Weighted clusters for the spin-1/2 Heisenberg model in a field on the triangular kagome lattice with centred dodecagons, J = (1, 1, 1, 1), h = 3

Spins 1/2 sit on the infinite triangular kagome lattice with centred dodecagons. Its 2D cell has ten sites (A, B1 to B3, C1 to C6), and C4(−1,1) is C4 shifted by (−1,1) cells. Each cell's 30 bonds form four symmetry classes:
class 1, J₁ = 1: B1–C1, B1–C2, B1–C3, B1–C4, B2–C1, B2–C4(−1,1), B2–C5, B2–C6(−1,1), B3–C2(0,−1), B3–C3, B3–C5(0,−1), B3–C6 (making a connected net)
class 2, J₂ = 1: C1–C2, C1–C5, C2–C5, C3–C4, C3–C6, C4–C6 (making triangles)
class 3, J₃ = 1: A–B1, A–B1(−1,0), A–B2, A–B2(0,−1), A–B3, A–B3(−1,1) (spokes, making a connected net)
class 4, J₄ = 1: A–C1, A–C2(−1,0), A–C3, A–C4(−1,0), A–C5(0,−1), A–C6(−1,1) (spokes, making six-arm stars)
H = Σ J Sᵢ·Sⱼ − h Σ Sᶻᵢ counts each bond once, with h = 3 and ħ = 1. Bound the ground-state energy per site, e.

Bounds are rounded outwards (lower ones down, upper ones up), and the levels in the term-by-term sum down; a tiny safety margin can shift even round values. Gaps and percentages come from the printed numbers.

Let c₁, c₂, c₃, c₄ be the means of ⟨S·S⟩ over each class and m(A), m(B), m(C) those of ⟨Sᶻ⟩ over each letter's sites. Then e = 1.2 c₁ + 0.6 c₂ + 0.6 c₃ + 0.6 c₄ − 0.3 m(A) − 0.9 m(B) − 1.8 m(C). Let each bond take the field 0.25 |J| from an A site, 0.5 |J| from a B site and 0.6 |J| from a C site. One bond splits by its total Sᶻ, with levels −0.25 ± √0.2525, −0.3, 0.8 in class 1; −0.75, 0.25, −0.35, 0.85 in class 2; −0.25 ± √0.265625, −0.125, 0.625 in class 3; −0.25 ± √0.280625, −0.175, 0.675 in class 4. Term by term, e ≥ −(6/5) × 0.7525 − (3/5) × 0.75 − (3/5) × 0.7654 − (3/5) × 0.7798 > −2.2802.

Any state bounds e from above. These repeat a unit along the given cell vectors, perhaps with commuting or disjoint gates on top, so that interval arithmetic can evaluate them on the infinite lattice.
optimized unit | repeated by | e ≤
ten unentangled spins | (1,0) (0,1) | −1.05 + 10⁻⁶
ten spins with 30 commuting gates exp(−iθSᶻSᶻ), one a bond, in local axes | (1,0) (0,1) | −1.1044
one 16-site and one 4-site cluster | (1,0) (1,−2) | −1.0793
one 10-site cluster joined by two 4-site gates | (1,0) (0,1) | −1.0960

For Anderson's cluster bound, spread one cell's total couplings, 12 for c₁, 6 for c₂, 6 for c₃, 6 for c₄, −3 for m(A), −9 for m(B) and −18 for m(C), over the matching terms in a cluster, to make an operator W. Averaged over its symmetry copies, ⟨W⟩ = 10e in the ground state, so e ≥ λ/10 for its lowest eigenvalue λ. The weights can be tuned, and other terms added with weights that cancel over equivalent places, since neither changes that average. These are six of 50 clusters tried with tuned weights, each the best trade-off of bound and simplicity in its size range, except V, picked as a weaker contrast:
I, a triangle with three of its 14 neighbours: A, B2, C1, B1, C2, C6(−1,1)
II, a triangle with five of its 14 neighbours: A, B2, C1, C5, C2, B1, C6(−1,1), B3(−1,1)
III, C1 with its five neighbours and four further sites: C1, A, B1, B2, C2, C5, C3, C6(−1,1), B3, B3(−1,1)
IV, C1 with its five neighbours and six further sites: C1, A, B1, B2, C2, C5, C3, C6(−1,1), B3, B3(−1,1), C2(−1,0), C5(0,−1)
V, a class-3 hexagon with six of its 30 neighbours: A, B1, A(1,0), B3(0,1), A(0,1), B2, C3, C4, C3(0,1), C6(0,1), C4(−1,1), C6(−1,1)
VI, a class-4 bond with twelve of its 13 neighbours: A, C1, B1, B2, C2, C5, C3, C6(−1,1), B3, B3(−1,1), C2(−1,0), C5(0,−1), B1(−1,0), B2(0,−1)

The table has certified lower bounds on e, with the number of free weights in brackets. The gap is from a row's best bound to the best trial state's energy, relative to that energy's magnitude, 1.1044.
cluster | sites | bonds by class | equal weights | tuned weights | added pair terms | added three-site terms | gap | seconds
I | 6 | 4+1+2+2 | −1.3397 | −1.1858 (8) | −1.1848 (18) | −1.1833 (31) | 7.1% | 0.3
II | 8 | 6+3+3+2 | −1.2068 | −1.1586 (15) | −1.1577 (43) | −1.1570 (122) | 4.8% | 2
III | 10 | 8+3+4+3 | −1.2024 | −1.1402 (9) | −1.1398 (25) | −1.1394 (68) | 3.2% | 4
IV | 12 | 10+3+4+5 | −1.2437 | −1.1286 (12) | −1.1284 (44) | −1.1282 (187) | 2.2% | 36
V | 12 | 6+3+6+6 | −1.1704 | none free | none free | none free | 6.0% | 0.4
VI | 14 | 12+3+6+5 | −1.2241 | −1.1180 (15) | −1.1178 (69) | not run | 1.2% | 28
On VI, tuned weights close 89% of the gap from −1.2241 and added pair terms 0.17%. The 10 sites of III beat the 12 of V by 0.031.

Number the sites of III from 1 to 10. Each row's terms share its weight evenly.
for | terms | equal weight | mean in a ground state of that W | tuned weight
c₁ | 1–3, 1–4 | 3 | 0.171 | 3.97
c₁ | 3–5, 4–6 | 3 | −0.218 | 0.17
c₁ | 3–7, 4–8 | 3 | 0.132 | 3.08
c₁ | 7–9, 8–10 | 3 | 0.243 | 4.78
c₂ | 1–5, 1–6 | 4 | 0.066 | 4.7
c₂ | 5–6 | 2 | −0.423 | 1.3
c₃ | 2–3, 2–4 | 3 | −0.197 | 3.27
c₃ | 2–9, 2–10 | 3 | −0.312 | 2.73
c₄ | 1–2 | 2 | −0.385 | 2.29
c₄ | 2–7, 2–8 | 4 | −0.332 | 3.71
m(A) | 2 | −3 | −0.349 | −3
m(B) | 3, 4 | −4.5 | 0.338 | −5.52
m(B) | 9, 10 | −4.5 | 0.480 | −3.48
m(C) | 1 | −3.6 | 0.455 | −7.11
m(C) | 5, 6 | −7.2 | 0.163 | −4.94
m(C) | 7, 8 | −7.2 | 0.466 | −5.95
Equal weights let c₁ be −0.218 on 3–5 but 0.243 on the equivalent 7–9. Tuning gives these two terms the weights 0.085 and 2.4, and both means become 0.223 in a mixture of the tuned W's lowest states. For total Sᶻ = 1, 2, 3, 4, 5, W's lowest levels are −11.0885, −11.2392, −11.4029, −11.4015, −7.5000, and no other sector goes below the least of them. With these rounded weights, interval Cholesky factorization proves W ≥ −11.4029, so e ≥ −1.1403. The table's −1.1402 comes from a separate certificate, with the weights tuned to seven decimals.

That optimum still tells apart operators that the lattice makes equivalent. Added terms equalize the set below, the best of up to four tried, using three of the 16 further free weights.
added terms | mean beforehand | weight
SˣSˣ + SʸSʸ on 1–3, 1–4 | 0.0062 | 6.556
SˣSˣ + SʸSʸ on 3–5, 4–6 | 0.0056 | −12.372
SˣSˣ + SʸSʸ on 3–7, 4–8 | 0.0062 | 0.122
SˣSˣ + SʸSʸ on 7–9, 8–10 | 0.0062 | 5.694
The 16 earlier weights are now −1.507, 12.51, 2.016, −1.019, 4.692, 1.308, 3.323, 2.677, 2.527, 3.473, −3, −8.482, −0.518, −4.809, −11.02, −2.171. With this rounding, W ≥ −11.3987, so e ≥ −1.1399, a gain of 0.0004. The table's −1.1398 comes from a separate certificate, with all 25 free weights tuned to seven decimals.

The best lower bound is the table's entry for VI with added pair terms, whose certificate isn't printed. So −1.1178 ≤ e ≤ −1.1044, which is 0.0544 to 0.0678 below the unentangled state's −1.05.
uncertified mean | optimum of cluster VI | best trial state | difference × coefficient in e
c₁ | 0.2333 | 0.2466 | 0.0160
c₂ | 0.2184 | 0.2413 | 0.0137
c₃ | −0.2794 | −0.2813 | −0.0011
c₄ | −0.2978 | −0.2976 | 0.0001
m(A) | −0.3738 | −0.4152 | 0.0124
m(B) | 0.4823 | 0.4870 | −0.0042
m(C) | 0.4781 | 0.4912 | −0.0236
The last column adds up to 0.0133, which differs from cluster VI's gap of 0.0134 owing to rounding.

Retuning cluster IV, without added terms, at other values of h gives these bounds, beside some of its uncertified means:
h | e ≥ | m(A) | m(B) | m(C)
0 | −0.6056 | 0.00 | 0.00 | 0.00
1 | −0.6663 | −0.14 | 0.15 | 0.12
2 | −0.8223 | −0.20 | 0.27 | 0.25
4 | −1.5251 | −0.37 | 0.47 | 0.49
5 | −1.9274 | −0.34 | 0.46 | 0.50
7 | −2.7501 | 0.50 | 0.50 | 0.50
Used as a trial state at another h, the original ground state has energy e + (−0.1 m(A) − 0.3 m(B) − 0.6 m(C))(h − 3), which can't be below that row's bound. Since e ≤ −1.1044, h = 7 gives 0.1 m(A) + 0.3 m(B) + 0.6 m(C) ≤ (−2.7501 + 1.1044)/(−4) ≤ 0.412 and h = 2 gives 0.1 m(A) + 0.3 m(B) + 0.6 m(C) ≥ (−0.8223 + 1.1044)/1 ≥ 0.282.